Choosing N-representability conditions beyond P, Q and G: one C–C π bond and two C–H σ bonds of the molecule C=C(C)C(=C)S

The molecule C₅H₈S (SMILES C=C(C)C(=C)S, with its heavy atoms numbered from the left). Bond lengths in Å: C4–C5 1.33; C5–H12 1.08; C5–H13 1.07. We keep 6 electrons in 6 localized RHF/6-31G* orbitals, and freeze the other 48. Filled in the mean field: 1 = σ(C5–H13), 2 = σ(C5–H12), 3 = π(C4–C5). Empty: 4 = π*(C4–C5), 5 = σ*(C5–H12), 6 = σ*(C5–H13).

H = Σ h_pq E_pq + ½ Σ (pq|rs)(E_pq E_rs − δ_qr E_ps), where E_pq = a_p†a_q + b_p†b_q, and a and b annihilate up and down electrons. Our bounds are for this finite model, defined by these rounded integrals, with h_pq = h_qp, (pq|rs) = (qp|rs) = (rs|pq) and all others zero. Repulsion integrals under 10 were replaced by their mean field. All energies are in millihartree.
h11 = −2911, h22 = −2905, h33 = −2302, h44 = −1998, h55 = −2009, h66 = −1999, h12 = −138, h15 = −50, h16 = −312, h25 = −316, h26 = −50, h34 = 385, h56 = −10
(11|11) = 701, (11|22) = 402, (11|33) = 373, (11|44) = 383, (11|55) = 415, (11|66) = 650, (22|22) = 700, (22|33) = 370, (22|44) = 382, (22|55) = 649, (22|66) = 413, (33|33) = 452, (33|44) = 456, (33|55) = 371, (33|66) = 371, (44|44) = 487, (44|55) = 383, (44|66) = 382, (55|55) = 653, (55|66) = 424, (66|66) = 654
(12|12) = 15, (13|13) = 18, (14|14) = 23, (15|15) = 20, (16|16) = 157, (23|23) = 18, (24|24) = 23, (25|25) = 157, (26|26) = 20, (34|34) = 131, (35|35) = 12, (36|36) = 12, (45|45) = 17, (46|46) = 17, (56|56) = 22
(11|12) = 16, (11|25) = 97, (11|26) = 31, (11|34) = −106, (22|12) = 16, (22|15) = 30, (22|16) = 96, (22|34) = −106, (33|16) = 74, (33|25) = 75, (33|56) = −19, (44|16) = 82, (44|25) = 82, (44|34) = 15, (44|56) = −15, (55|12) = 11, (55|15) = 23, (55|16) = 102, (55|34) = −104, (66|12) = 11, (66|16) = −11, (66|25) = 103, (66|26) = 23, (66|34) = −103
(12|15) = 14, (12|16) = 11, (12|25) = 11, (12|26) = 14, (12|34) = −11, (12|56) = 13, (13|14) = −19, (13|36) = 12, (13|46) = −15, (14|24) = 12, (14|36) = −14, (14|46) = 17, (15|26) = 12, (15|56) = 18, (16|25) = 41, (16|34) = −34, (23|24) = −19, (23|35) = 12, (23|45) = −15, (24|35) = −14, (24|45) = 17, (25|34) = −34, (26|56) = 17, (35|45) = −14, (36|46) = −14

How cheaply can we bound the energy E of the lowest singlet to within 0.7? The variational 2-RDM (two-electron reduced density matrix) lower bound, or bootstrap, is a semidefinite program. Its unknowns are the one- and two-body moments (expectation values), and it minimizes ⟨H⟩ under conditions that the true state meets. The moments that it finds, the minimizer, need not be those of any state. They can be taken real, and averaged over spin rotations and the changes of orbitals' signs that leave H unchanged. We start with the sum rules ⟨N⟩ = 6, ⟨E_pq N⟩ = 6⟨E_pq⟩ and ⟨S²⟩ = 0, and with ⟨O†O⟩ ≥ 0 for every O that removes two electrons (the P condition), adds two (Q) or moves one (G). At each step we try further conditions, going on to larger ones, up to a limit, if none gains much. We shortlist them by their results, and from that list keep the cheapest that meets the target, or else the cheapest that gains at least nine tenths as much as the best.

For orbital 1, say, α1 = a1†a1, β1 = b1†b1, α1′ = 1 − α1, n1 = E11, m1 = 2 − n1, S1 is its spin, and z1, s1 and d1 project on zero, single and double occupation. A configuration lists the number of electrons in each orbital. The upper bound comes from a truncated configuration-interaction (CI) trial state, here multireference CISD (up to two electrons moved from 222000 or 220200), at −9961.94. Its main configurations, with their weights rounded down, are 222000 95.2%, 220200 2.9%, 202020 0.68%, 022002 0.67%, 211110 0.14%, 121101 0.14%. We build several such states with the help of full CI, which is affordable here, and pick one with a small error. Full CI also guides the search, by showing how much is left to gain. Numbers are computed in floating point unless they are called proved. Proved bounds are rounded outwards. Unproved energies and gains can be off by 1 in their last digit, as we round them so that they add up. Working uses the printed numbers, an expectation value given without working uses the unrounded moments, and a 0 may be a small number rounded.

Step 1. P, Q and G give −9966.80, which leaves a gap of 4.86. We show a few of the moments, rounded, in units of 10⁻⁵. We mostly pick ones that differ a lot from the trial state's, or that a test below depends on.
moment | meaning | trial state | minimizer
d4 | π*(C4–C5) doubly occupied | 3030 | 3353
d5 | σ*(C5–H12) doubly occupied | 717 | 925
n4n5 | electrons in π*(C4–C5) times electrons in σ*(C5–H12) | 253 | 1014
n4n6 | electrons in π*(C4–C5) times electrons in σ*(C5–H13) | 250 | 1001
S1·S5 | spin correlation of σ(C5–H13) and σ*(C5–H12) | 24 | 56
E61² | a pair from σ(C5–H13) to σ*(C5–H13) | −16548 | −18347
E32E54 | electrons from σ(C5–H12) to π(C4–C5) and from π*(C4–C5) to σ*(C5–H12) | 2035 | 2774
Against the trial state, the minimizer changes the terms of H that move no electrons by +5.9. Among the others, it saves most on moving a pair from σ(C5–H13) to σ*(C5–H13) (−2.8), then a pair from σ(C5–H12) to σ*(C5–H12) (−2.8), then a pair from π(C4–C5) to π*(C4–C5) (−1.6).
With K = n4 + n5 + n6 electrons excited, ⟨K(K − 1)⟩/⟨K⟩ would be 1 for double excitations alone. It is 1.04 in the trial state and 1.43 in the minimizer, whose excitations come in larger bunches.

Erdahl's T1 condition is ⟨O†O + OO†⟩ ≥ 0 for any sum O of products of three annihilators. The three-body terms cancel. T2 is like T1, but for products of a creator followed by two annihilators. The negative eigenvalues of the whole T1 matrix, over spin orbitals, add up to −7733 in those units, with most weight on products of the orbitals 134 (9%), 234 (9%), 245 (7%) and 146 (7%). Those of T2 add up to −38442, led by 4†34 (5%), 3†34 (3%), 3†25 (3%) and 3†16 (3%).

To find the numbered tests, we scan thousands of simple inequalities at the minimizer, and pick a few that it breaks, favouring short ones with a large estimated gain. For contrast, we sometimes add one that it meets.

(1) Let T = S2 + S4 + S5, the spin of σ(C5–H12), π*(C4–C5) and σ*(C5–H12), and X = s2 − s4 − s5. If just 2 is singly occupied, X = 1 and a spin is left over, so T² ≥ ¾. Otherwise X ≤ 0. So T² ≥ ¾X.
⟨T² − ¾X⟩ = ⟨(3/2) s4 + (3/2) s5 + 2 S2·S4 + 2 S2·S5 + 2 S4·S5⟩ = (3/2)(27) + (3/2)(77) + 2(3) + 2(−59) + 2(−1) = 42, so it holds. The trial state gives 499.

(2) The spin of σ(C5–H13) can couple to σ*(C5–H12) only while that holds one electron, and S1·S5 is −¾ in a singlet and ¼ in a triplet. So S1·S5 ≤ ¼ s5.
⟨¼ s5 − S1·S5⟩ = ¼(77) − 56 ≈ −37, which is impossible. The trial state gives 37.

(3) This tests the amplitude for moving two electrons from σ(C5–H12) and π*(C4–C5) to π(C4–C5) and σ*(C5–H12) with the T2 operators u = b4†a4b5, v = a3†a2a4 and w = b3†b2a4, writing (u,v) for ⟨u†v + vu†⟩.
(u,u) = ⟨α4β4′β5 + α4′β4β5′⟩ = ⟨½ n4 − d4 − ⅔ S4·S5⟩ = ½(6733) − 3353 − ⅔(−1) ≈ 14.2
(v,v) = ⟨α2α3′α4 + α2′α3α4′⟩ = ⟨½ m2 − ¼ m2m3 − ¼ m2n4 + ¼ m3n4 − ⅓ S2·S3 + ⅓ S2·S4 − ⅓ S3·S4⟩ = ½(1933) − ¼(937) − ¼(1050) + ¼(13363) − ⅓(−30) + ⅓(3) − ⅓(−23) ≈ 3829
(w,w) = ⟨β2β3′α4 + β2′β3α4′⟩ = ⟨½ m2 − ¼ m2m3 − ¼ m2n4 + ¼ m3n4 − ⅓ S2·S3 − ⅓ S2·S4 + ⅓ S3·S4⟩ = ½(1933) − ¼(937) − ¼(1050) + ¼(13363) − ⅓(−30) − ⅓(3) + ⅓(−23) ≈ 3812
(u,v) = ⟨−a3†b5†b4a2⟩ = ⟨−⅓ E32E54 − ⅙ E52E34⟩ = −⅓(2774) − ⅙(−1491) ≈ −676
(u,w) = ⟨−b3†b5†b4b2⟩ = ⟨−⅙ E32E54 + ⅙ E52E34⟩ = −⅙(2774) + ⅙(−1491) ≈ −711
(v,w) = ⟨a2†b3†b2a3⟩ = ⟨−⅔ S2·S3⟩ = −⅔(−30) = 20
For O = 6u + v + w, (O,O) = 36(14.2) + 3829 + 3812 + 12(−676) + 12(−711) + 2(20) ≈ −8452, which is impossible. The trial state gives 3514. Mixing in 8452/11966 ≈ 71% of the trial state would repair it, so alone it can close at most that much of the gap.

T2′ extends T2 by letting each of its two squares add its own single annihilators, on any of the same orbitals, to O. Braces limit O to some orbitals. Three sets in braces give the orbitals for each of O's three factors. Doublet or quartet limits O to that spin. We can ask that a few orbitals have a positive reduced density matrix, with only the electron numbers and spins that the other orbitals can complete. Its higher moments are new unknowns, shared with any other condition on those orbitals.
A condition's cost is its number of Lagrange multipliers: one for an equation or inequality, and r(r + 1)/2 for each spin block with r rows, which makes 2034 for P, Q and G. Its least eigenvalue is that of its matrix at the current minimizer, in the moments' units, with a row for each distinct product of operators. Its gain is the rise in the bound when we add it and solve again. A density matrix has a row for each allowed state. Higher moments are chosen to make the least eigenvalue as large as possible, even where kept conditions share them.
To search for good orbitals for a type of condition, we estimate the gains of many choices, solve with up to three of the most promising, and list the best. Other candidates may just take the orbitals of a numbered test. In all we solve with 17 conditions, and list 9.
condition | cost | least eigenvalue | gain
(3) alone | 1 | – | 0.45
(3) with any coefficients | 6 | −223 | 0.45
density matrix of {1,5} | 15 | −19 | 0.04
(2) for every choice of orbitals | 30 | – | 0.08
T1 on {1,2,5} | 37 | −93 | 0.30
quartet T2 on {2,3,4,5}†{2,5}{4,5} | 78 | −121 | 0.56
T2′ on {4,5}†{4}{2,3} | 146 | −120 | 0.36
T2 on {1,6}†{3,4}{1,3,4} | 157 | −265 | 0.86
T1 on {2,3,4}{2,3,4}{2,4,5} | 163 | −245 | 1.27
We keep T1 on {2,3,4}{2,3,4}{2,4,5}, and the gap falls to 3.59.

Step 2. The unit is now 10⁻⁴.
moment | meaning | trial state | minimizer
d6 | σ*(C5–H13) doubly occupied | 71 | 91
m1n4 | holes in σ(C5–H13) times electrons in π*(C4–C5) | 31 | 108
m3n4 | holes in π(C4–C5) times electrons in π*(C4–C5) | 1230 | 1298
n4n6 | electrons in π*(C4–C5) times electrons in σ*(C5–H13) | 25 | 100
E61² | a pair from σ(C5–H13) to σ*(C5–H13) | −1655 | −1814
⟨K(K − 1)⟩/⟨K⟩ is 1.29, against 1.04 in the trial state.

The negative eigenvalues of T1 add up to −532, led by 146 (10%), 136 (10%), 134 (8%) and 346 (8%). Those of T2 add up to −2661, led by 3†16 (4%), 4†34 (4%), 4†16 (4%) and 6†16 (3%).

(4) This tests the amplitude for moving two electrons from σ(C5–H13) and π*(C4–C5) to π(C4–C5) and σ*(C5–H13) with the T2 operators u = b6†a1a6 and v = b4†a3a6.
(u,u) = ⟨α1α6β6′ + α1′α6′β6⟩ = ⟨½ n6 − d6 + ⅔ S1·S6⟩ = ½(190) − 91 + ⅔(−6) = 0
(v,v) = ⟨α3β4′α6 + α3′β4α6′⟩ = ⟨½ n6 + ¼ m3n4 − ¼ m3n6 − ¼ n4n6 + ⅓ S3·S4 + ⅓ S3·S6 + ⅓ S4·S6⟩ = ½(190) + ¼(1298) − ¼(88) − ¼(100) + ⅓(−5) + ⅓(0) + ⅓(−4) = 369.5
(u,v) = ⟨−a3†b6†b4a1⟩ = ⟨−⅓ E31E64 − ⅙ E61E34⟩ = −⅓(283) − ⅙(−161) = −67.5
For O = 7u + v, (O,O) = 49(0) + 369.5 + 14(−67.5) = −575.5, which is impossible. The trial state gives 115.

(5) X = n4 − m3, the electrons in π(C4–C5) and π*(C4–C5) less 2, takes integer values, so X² ≥ X.
⟨X⟩ = ⟨n4 − m3⟩ = 671 − 655 = 16
⟨X²⟩ = ⟨m3 + n4 + 2 z3 + 2 d4 − 2 m3n4⟩ = 655 + 671 + 2(315) + 2(324) − 2(1298) = 8
⟨½X(X − 1)⟩ = ½(8) − ½(16) = −4, which is impossible. The trial state gives 4.

We solve with 29 conditions, and list 12. From a long list like this one we also drop some at random, but never the best of all.
condition | cost | least eigenvalue | gain
(4) with any coefficients | 3 | −12 | 0.46
(5) for every choice of orbitals | 15 | – | 0.02
T1 on {1,2,6} | 37 | −9.7 | 0.19
T2 on {1,6}†{3,4}{3,4} | 39 | −20 | 0.46
quartet T2 on {3,4,6}†{1,6}{3,6} | 45 | −12 | 0.54
T2 on {4,6}†{6}{1,3} | 46 | −12 | 0.46
quartet T1 on {1,2,3,4,6} | 55 | −2.4 | 0.10
T2′ on {2,6} | 81 | −4.6 | 0.02
T2 on {1,6}†{3,4}{1,3,4} | 157 | −24 | 0.46
quartet T1 | 210 | −5.6 | 0.15
T1 on {1,2,5,6} | 220 | −13 | 0.85
T2 on {4,6}†{4,6}{1,2,3} | 378 | −20 | 0.66
We keep T1 on {1,2,5,6}, and the gap falls to 2.74.

Step 3.
moment | meaning | trial state | minimizer
z1 | σ(C5–H13) empty | 71 | 87
m1m2 | holes in σ(C5–H13) times holes in σ(C5–H12) | 11 | 65
m1n4 | holes in σ(C5–H13) times electrons in π*(C4–C5) | 31 | 100
E61² | a pair from σ(C5–H13) to σ*(C5–H13) | −1655 | −1765
E31E64 | electrons from σ(C5–H13) to π(C4–C5) and from π*(C4–C5) to σ*(C5–H13) | 202 | 270
⟨K(K − 1)⟩/⟨K⟩ is 1.26, against 1.04 in the trial state.

The negative eigenvalues of T1 add up to −377, led by 146 (12%), 134 (11%), 136 (10%) and 126 (7%). Those of T2 add up to −1782, led by 4†34 (5%), 3†16 (5%), 1†13 (4%) and 1†14 (4%).

(6) This tests the amplitude for moving two electrons from σ(C5–H13) and π*(C4–C5) to π(C4–C5) and σ*(C5–H13) with the T2 operators u = b1†a1a6, v = b3†a3a6, w = b1†a3a4 and x = b3†a1a4.
(u,u) = ⟨α1β1′α6 + α1′β1α6′⟩ = ⟨½ m1 − z1 + ⅔ S1·S6⟩ = 3
(v,v) = ⟨α3β3′α6 + α3′β3α6′⟩ = ⟨½ m3 − z3 + ⅔ S3·S6⟩ = 16
(w,w) = ⟨β1′α3α4 + β1α3′α4′⟩ = ⟨½ m3 − ¼ m1m3 + ¼ m1n4 − ¼ m3n4 + ⅓ S1·S3 + ⅓ S1·S4 + ⅓ S3·S4⟩ = 10
(x,x) = ⟨α1β3′α4 + α1′β3α4′⟩ = ⟨½ m1 − ¼ m1m3 − ¼ m1n4 + ¼ m3n4 + ⅓ S1·S3 + ⅓ S1·S4 + ⅓ S3·S4⟩ = 368
(u,v) = ⟨−a1†b3†b1a3⟩ = ⟨⅔ S1·S3⟩ = −4
(u,w) = ⟨a1†a6†a4a3⟩ = ⟨⅙ E13E64 − ⅙ E63E14⟩ = 0
(u,x) = ⟨−a6†b3†b1a4⟩ = ⟨−⅓ E31E64 − ⅙ E61E34⟩ = −63
(v,w) = ⟨−a6†b1†b3a4⟩ = ⟨−⅓ E13E64 − ⅙ E63E14⟩ = −4
(v,x) = ⟨a3†a6†a4a1⟩ = ⟨⅙ E31E64 − ⅙ E61E34⟩ = 72
(w,x) = ⟨−a3†b3†b1a1⟩ = ⟨−½ E31²⟩ = −33
For O = 7u − 3v + 2w + 2x, (O,O) = 49(3) + 9(16) + 4(10) + 4(368) − 42(−4) + 28(0) + 28(−63) − 12(−4) − 12(72) + 8(−33) = −873, which is impossible. The trial state gives 360.

We solve with 16 conditions, and list 8.
condition | cost | least eigenvalue | gain
quartet T2 on {1,2,3}†{1,3}{3,4,6} | 120 | −15 | 0.66
T2 on {1,3}†{1,3}{4,6} | 172 | −13 | 0.44
quartet T1 | 210 | −4.3 | 0.17
density matrices of all pairs | 225 | −0.87 | 0.01
quartet T2 on {1,3,4,6} | 300 | −18 | 0.82
T2′ on {4,6}†{1,3}{4,6} | 336 | −12 | 0.45
T2 on {4,6}†{4,6}{1,2,3} | 378 | −14 | 0.48
T2 on {1,2,6}†{1,6}{3,4} | 378 | −24 | 0.78
We keep quartet T2 on {1,3,4,6}, and the gap falls to 1.92.

Step 4. The unit is now 10⁻⁵.
moment | meaning | trial state | minimizer
m1m2 | holes in σ(C5–H13) times holes in σ(C5–H12) | 110 | 583
m1n5 | holes in σ(C5–H13) times electrons in σ*(C5–H12) | 124 | 464
m1n6 | holes in σ(C5–H13) times electrons in σ*(C5–H13) | 3038 | 3272
E52² | a pair from σ(C5–H12) to σ*(C5–H12) | −16653 | −17181
E31E32 | electrons from σ(C5–H13) to π(C4–C5) and from σ(C5–H12) to π(C4–C5) | 216 | 725
Against the trial state, the minimizer changes the terms of H that move no electrons by +2.95. Among the others, it saves most on moving a pair from σ(C5–H12) to σ*(C5–H12) (−0.83), then a pair from σ(C5–H13) to σ*(C5–H13) (−0.77), then two electrons from σ(C5–H13) and π(C4–C5) to π*(C4–C5) and σ*(C5–H13) (−0.72).

The negative eigenvalues of T1 add up to −2218, led by 245 (11%), 125 (8%), 146 (8%) and 126 (7%). Those of T2 add up to −9107, led by 3†25 (5%), 3†16 (5%), 4†34 (5%) and 2†23 (4%).

(7) This tests the amplitude for moving two electrons from σ(C5–H13) and σ(C5–H12) to π(C4–C5) with the T2 operators u = b3†a1a6, v = b3†a2a5, w = b1†a3a6 and x = b2†a3a6.
(u,u) = ⟨α1β3′α6 + α1′β3α6′⟩ = ⟨½ m1 − ¼ m1m3 − ¼ m1n6 + ¼ m3n6 + ⅓ S1·S3 + ⅓ S1·S6 + ⅓ S3·S6⟩ = 35
(v,v) = ⟨α2β3′α5 + α2′β3α5′⟩ = ⟨½ m2 − ¼ m2m3 − ¼ m2n5 + ¼ m3n5 + ⅓ S2·S3 + ⅓ S2·S5 + ⅓ S3·S5⟩ = 19
(w,w) = ⟨β1′α3α6 + β1α3′α6′⟩ = ⟨½ m3 − ¼ m1m3 + ¼ m1n6 − ¼ m3n6 + ⅓ S1·S3 + ⅓ S1·S6 + ⅓ S3·S6⟩ = 3826
(x,x) = ⟨β2′α3α6 + β2α3′α6′⟩ = ⟨½ m3 − ¼ m2m3 + ¼ m2n6 − ¼ m3n6 + ⅓ S2·S3 + ⅓ S2·S6 + ⅓ S3·S6⟩ = 3158
(u,v) = ⟨a1†a6†a5a2⟩ = ⟨⅙ E12E65 − ⅙ E62E15⟩ = −23
(u,w) = ⟨−a3†b3†b1a1⟩ = ⟨−½ E31²⟩ = −302
(u,x) = ⟨−a3†b3†b2a1⟩ = ⟨−½ E31E32⟩ = −362
(v,w) = 0
(v,x) = 0
(w,x) = ⟨b2†b1α3′ − b2†b1α6⟩ = ⟨⅓ E21m3 − ⅓ E21n6 − ⅙ E23E31 − ⅙ E61E26⟩ = −47
For O = 12u + 5v + w + x, (O,O) = 144(35) + 25(19) + 3826 + 3158 + 120(−23) + 24(−302) + 24(−362) + 10(0) + 10(0) + 2(−47) = −6291, which is impossible. The trial state gives 2899.

We solve with 27 conditions, and list 12.
condition | cost | least eigenvalue | gain
(7) with any coefficients | 10 | −39 | 0.11
quartet T1 | 210 | −41 | 0.17
quartet T2 on {1,3}†{1,3,5,6}{2,3,5,6} | 210 | −55 | 0.17
T1 on {2,3,4,5} | 220 | −61 | 0.18
density matrices of all pairs | 225 | 1.6 | 0.00
T2 on {1,2,3}†{5}{1,2,3,4} | 378 | −59 | 0.21
T2 on {1,2,6}†{1,6}{3,4} | 378 | −20 | 0.03
T2′ on {1,2,3}†{5}{1,2,3} | 396 | −59 | 0.20
quartet T2 on {1,2,3}†{4,5,6}{1,2,3,5,6} | 666 | −94 | 0.61
T2 on {1,2,3}†{5,6}{1,2,3} | 837 | −91 | 0.45
density matrix of {1,2,3,5} | 860 | −2.7 | 0.48
T1 on {1,2,3,4,5} | 875 | −81 | 0.46
The last addition has cut the gain of T2 on {1,2,6}†{1,6}{3,4} from 0.78 to 0.03. We keep quartet T2 on {1,2,3}†{4,5,6}{1,2,3,5,6}, and the gap falls to 1.31.

Step 5.
moment | meaning | trial state | minimizer
z2 | σ(C5–H12) empty | 722 | 768
z3 | π(C4–C5) empty | 3005 | 3059
m1m2 | holes in σ(C5–H13) times holes in σ(C5–H12) | 110 | 409
m2n4 | holes in σ(C5–H12) times electrons in π*(C4–C5) | 311 | 588
E61² | a pair from σ(C5–H13) to σ*(C5–H13) | −16548 | −17027

The negative eigenvalues of T1 add up to −907, led by 245 (9%), 136 (8%), 256 (7%) and 234 (7%). Those of T2 add up to −4071, led by 4†34 (5%), 3†34 (4%), 5†25 (3%) and 2†16 (3%).

(8) This tests the amplitude for moving two electrons from σ(C5–H13) and π*(C4–C5) to π(C4–C5) and σ*(C5–H13) with the T2 operators u = b2†a1a2, v = b6†a1a6, w = b3†a1a3 and x = b4†a3a6.
(u,u) = ⟨α1α2β2′ + α1′α2′β2⟩ = ⟨½ m2 − z2 + ⅔ S1·S2⟩ = 102
(v,v) = ⟨α1α6β6′ + α1′α6′β6⟩ = ⟨½ n6 − d6 + ⅔ S1·S6⟩ = 83
(w,w) = ⟨α1α3β3′ + α1′α3′β3⟩ = ⟨½ m3 − z3 + ⅔ S1·S3⟩ = 91
(x,x) = ⟨α3β4′α6 + α3′β4α6′⟩ = ⟨½ n6 + ¼ m3n4 − ¼ m3n6 − ¼ n4n6 + ⅓ S3·S4 + ⅓ S3·S6 + ⅓ S4·S6⟩ = 3757
(u,v) = ⟨−a2†b6†b2a6⟩ = ⟨⅔ S2·S6⟩ = 29
(u,w) = ⟨−a2†b3†b2a3⟩ = ⟨⅔ S2·S3⟩ = −86
(u,x) = 0
(v,w) = ⟨−a3†b6†b3a6⟩ = ⟨⅔ S3·S6⟩ = 19
(v,x) = ⟨−a3†b6†b4a1⟩ = ⟨−⅓ E31E64 − ⅙ E61E34⟩ = −497
(w,x) = ⟨a6†b3†b4a1⟩ = ⟨⅙ E31E64 + ⅓ E61E34⟩ = −132
For O = 9u − 9v + 8w − x, (O,O) = 81(102) + 81(83) + 64(91) + 3757 − 162(29) + 144(−86) − 18(0) − 144(19) + 18(−497) − 16(−132) = −2086, which is impossible. The trial state gives 1368. So alone it can close at most 2086/3454 ≈ 60% of the gap.

We solve with 19 conditions, and list 12.
condition | cost | least eigenvalue | gain
(8) alone | 1 | – | 0.01
(8) with any coefficients | 10 | −9.8 | 0.01
T1 on {2,5}{2,5}{3,4} | 39 | −35 | 0.07
quartet T1 | 210 | −11 | 0.03
density matrices of all pairs | 225 | 3.6 | 0.00
quartet T2 on {2,3,4,5} | 300 | −17 | 0.03
density matrix of {1,2,3,5} | 860 | −0.91 | 0.13
T1 on {1,2,3,4,5} | 875 | −38 | 0.16
T2′ on {3,4,5}†{2,5}{3,4,5} | 981 | −47 | 0.05
density matrices of {1,2,5,6} and {2,3,4,5} | 1720 | −1.8 | 0.45
T2′ on {1,3,4,6}†{1,3,4}{3,4,6} | 2380 | −17 | 0.04
all of T1 | 2695 | −79 | 0.57
We keep all of T1, and the gap falls to 0.74.

Step 6. The unit is now 10⁻⁴.
moment | meaning | trial state | minimizer
m1 | holes in σ(C5–H13) | 168 | 177
m2 | holes in σ(C5–H12) | 170 | 179
m1m2 | holes in σ(C5–H13) times holes in σ(C5–H12) | 11 | 25
E52² | a pair from σ(C5–H12) to σ*(C5–H12) | −1665 | −1709
E61² | a pair from σ(C5–H13) to σ*(C5–H13) | −1655 | −1699

The whole T1 matrix has hardly any negative part. The negative eigenvalues of T2 add up to −84, led by 4†34 (9%), 6†16 (7%), 5†25 (7%) and 2†25 (4%).

We solve with 8 conditions, and list 5.
condition | cost | least eigenvalue | gain
quartet T1 | 210 | 0 | 0.00
density matrices of all pairs | 225 | 0.04 | 0.00
quartet T2 on {1,2,3,6} | 300 | −0.14 | 0.00
density matrices of {1,2,5,6} and {2,3,4,5} | 1720 | −0.07 | 0.13
T2 on {1,2,3}†{1,2,3}{1,2,5,6} | 2208 | −0.81 | 0.01
We keep the density matrices of {1,2,5,6} and {2,3,4,5}, and the gap falls to 0.61.

These six additions cost 5764, and meet the target. Leaving out each addition in turn would lose 0.00, 0.00, 0.00, 0.03, 0.25 and 0.13. So quartet T2 on {1,2,3}†{4,5,6}{1,2,3,5,6}, the costliest that the target can spare, could now be dropped, which would save 666 and leave a gap of 0.64. For comparison, P, Q and G would leave 0.84 with all of T1 at a cost of 2695, or 0.39 with all of T2′ at a cost of 30201.

For the conditions that we kept, the Lagrange multipliers write H as a constant plus terms with nonnegative expectation values (a sum-of-squares certificate, too long to print). Rounding them and the trial state, checking in exact arithmetic and rounding the result outwards proves −9962.56 ≤ E ≤ −9961.94.
Evaluating the certificate in the trial state shows where the remaining gap is, rounded so as to add up: 0.03 in P, 0.06 in Q, 0.40 in G, 0.02 in quartet T2 on {1,2,3}†{4,5,6}{1,2,3,5,6}, 0.05 in all of T1 and 0.05 in the density matrices of {1,2,5,6} and {2,3,4,5}. The other conditions have under 0.01 each. Full CI gives −9962.30, so 0.36 of the gap is the trial state's own error.